Bosons with three-body repulsion on the honeycomb lattice with second neighbours at fixed chemical potential: moment bootstrap

Each site of the infinite honeycomb lattice with second neighbours (short bonds to first and long bonds to second neighbours) holds any number of bosons, n = b†b. A site has 3 short bonds and 6 long bonds.
H = −Σ_short (b_i†b_j + h.c.) − ¼ Σ_long (b_i†b_j + h.c.) + (5/2) Σ n_i(n_i − 1) + (5/3) Σ n_i(n_i − 1)(n_i − 2) − Σ n_i.
Bound e, the lowest energy per site over all particle numbers.

Bounds and proved ranges are rounded outwards (lower ends down, upper ends up). Gaps come from the rounded bounds.

For a first lower bound, dropping (b_i − b_j)†(b_i − b_j) ≥ 0 from every bond leaves (5/2)n(n − 1) + (5/3)n(n − 1)(n − 2) − (11/2)n on each site. For n = 0, 1, 2, … this convex function starts 0, −11/2, −6, 17/2, 48, so e ≥ −6.

Trial states give the upper bounds −3.547 from a mean-field product with ⟨n⟩ = 1.13 and |⟨b⟩| = 0.97; −3.585 from a product of clusters of 4 sites.

The bootstrap works with the moments of a large periodic lattice's ground state, which stays a ground state when averaged over the space group, complex conjugation and the global phase. Let 1 be a neighbour of site 0 across a short bond and 2 be a neighbour across a long bond, and average over the choices. Then
e = −⟨n⟩ + (5/2)⟨b†²b²⟩ + (5/3)⟨b†³b³⟩ − 3⟨b₀†b₁⟩ − (3/2)⟨b₀†b₂⟩.
Minimizing this under constraints that the ground state obeys gives a lower bound. For any operators O, the matrix ⟨O†O′⟩ is positive (positivity), and ⟨[H, O]⟩ = 0 (stationarity). As no O can lower the energy, the matrix G(O, O′) = ½⟨O†[H, O′] + O′†[H, O]⟩ is positive too (stability). For example,
G(b, b) = ⟨n⟩ − 5⟨b†²b²⟩ − 5⟨b†³b³⟩ + 3⟨b₀†b₁⟩ + (3/2)⟨b₀†b₂⟩
G(b†, b†) = −1 + 9⟨n⟩ + 20⟨b†²b²⟩ + 5⟨b†³b³⟩ − 3⟨b₀†b₁⟩ − (3/2)⟨b₀†b₂⟩
G(n, n) = 3⟨b₀†b₁⟩ + (3/2)⟨b₀†b₂⟩
G(b², b²) = −3⟨b†²b²⟩ − 20⟨b†³b³⟩ − 10⟨b†⁴b⁴⟩ + 6⟨b₀†²b₀b₁⟩ + 3⟨b₀†²b₀b₂⟩
G(b†b², b†b²) = −4⟨b†²b²⟩ − 34⟨b†³b³⟩ − 30⟨b†⁴b⁴⟩ − 5⟨b†⁵b⁵⟩ + 6⟨b₀†²b₀b₁⟩ + 3⟨b₀†²b₀b₂⟩ + 3⟨b₀†³b₀²b₁⟩ + (3/2)⟨b₀†³b₀²b₂⟩
G(b†², b†²) = 6 + 132⟨n⟩ + 243⟨b†²b²⟩ + 100⟨b†³b³⟩ + 10⟨b†⁴b⁴⟩ − 12⟨b₀†b₁⟩ − 6⟨b₀†b₂⟩ − 6⟨b₀†²b₀b₁⟩ − 3⟨b₀†²b₀b₂⟩
G(b, b†b²) = −4⟨b†²b²⟩ − 15⟨b†³b³⟩ − 5⟨b†⁴b⁴⟩ + 3⟨b₀†²b₀b₁⟩ + (3/2)⟨b₀†²b₀b₂⟩

The first rung is positivity for the operators 1, b₀², b₀³, and b, b† and n on site 0 and its 9 neighbours. Later rungs add stationarity and stability, which grow with the moments in use, and these groups of operators with their adjoints (not counting any that the first rung has):
hops (18 operators): b_i†b_j, n_j on bonds at site 0
cubics (92 operators): b_i, n_i b_i, n_i b_j, b_i†b_j² on the hops' bonds
pairs (37 operators): b_i², b_i b_j there
quartics (55 operators): b_i†²b_i², b_i†²b_i b_j, n_i n_j there
integers: ⟨O†(n₀ − m)(n₀ − m − 1)O′⟩ is positive, for m = 0…3 and O of degree 2 or less
Each dual certificate is checked in interval arithmetic. Its residual is controlled by a priori bounds ⟨b†ᵏbᵏ⟩ ≤ 2.1, 2.4, 2.9, 4.2, … for k = 1, 2, …, which follow from G(bᵏ, bᵏ) ≥ 0.

Each row keeps the earlier constraints. Where there was a choice, the first column shows the gap that each candidate would leave, and the best was taken. Gaps to −3.585 are relative to the size of the best trial state's hopping energy, which is 4.27.
gap if added | added | moments | largest matrix | e ≥ | gap | seconds (other candidates excluded)
– | first rung | 15 | 11 | −6.401 | 66% | 0.02
– | stationarity and stability | 34 | 11 | −6.401 | 66% | 0.02
hops 20%, cubics 7.2%, pairs 66%, quartics 58%, integers 56%* | cubics | 184 | 56 | −3.894 | 7.2% | 0.1
hops 7.0%, pairs 7.2%, quartics 7.1%, integers 7.0% | hops | 386 | 56 | −3.884 | 7.0% | 0.3
pairs 7.0%, quartics 6.5%, integers 5.6% | integers | 409 | 56 | −3.826 | 5.6% | 0.9
pairs 5.6%, quartics 5.1% | quartics | 828 | 84 | −3.804 | 5.1% | 2
– | pairs | 937 | 84 | −3.802 | 5.1% | 3
The last rung has 39 stationarity equations. Its gap is 6.3% without integers, 6.3% without hops, 5.9% without cubics, 5.6% without quartics, 5.6% without stability and still 5.1% without pairs or without stationarity. An asterisk means that the solver stalled short of the optimum, and the entry is the best that was certified with those constraints or some of them.

Some optimal moments of the first and last rungs follow. They are uncertified, and quantities at an optimum use their unrounded values. Extremizing a moment on the last rung, with the energy held below the best trial state's, proves a range for it. A dash marks a first-rung moment that isn't in e.
moment | first rung | last rung | proved range
⟨n⟩ | 1.60 | 1.18 | 0.92 to 1.33
⟨b†²b²⟩ | 0.96 | 0.68 | 0.36 to 0.91
⟨b₀†b₁⟩ | 1.60 | 1.00 | 0.81 to 1.09
⟨b₀†b₂⟩ | 1.60 | 0.97 | 0.76 to 1.07
⟨n₀n₁⟩ | – | 1.31 | 0.77 to 1.69
⟨b†³b³⟩ | 0.00 | 0.09 | 0.02 to 0.25
The bounds leave open whether the density is exactly 1. In all, −3.802 ≤ e ≤ −3.585. Fitted to the last rung's moments, the operator A ≈ b₀ + 0.41n₀b₀ − 0.34 Σ_short b_j − 0.096 Σ_long b_j + 0.037n₀ Σ_short b_j + 0.056n₀ Σ_long b_j − 0.13 Σ_short n_j b_j + 0.017 Σ_long n_j b_j has ⟨A†A⟩ = 0.00018 before rounding, against 1.2 for its first term alone, so its square is a nearly tight constraint.

With stationarity, stability, cubics, hops and integers added, at other chemical potentials:
coefficient of Σ n | e ≥ | trial state's e | ⟨n⟩
3/2 | −1.35 | −1.20 | 0.54 to 0.96
1/4 | −2.47 | −2.27 | 0.74 to 1.19
−9/4 | −5.41 | −5.11 | 1.06 to 1.54
−7/2 | −7.18 | −6.82 | 1.20 to 1.67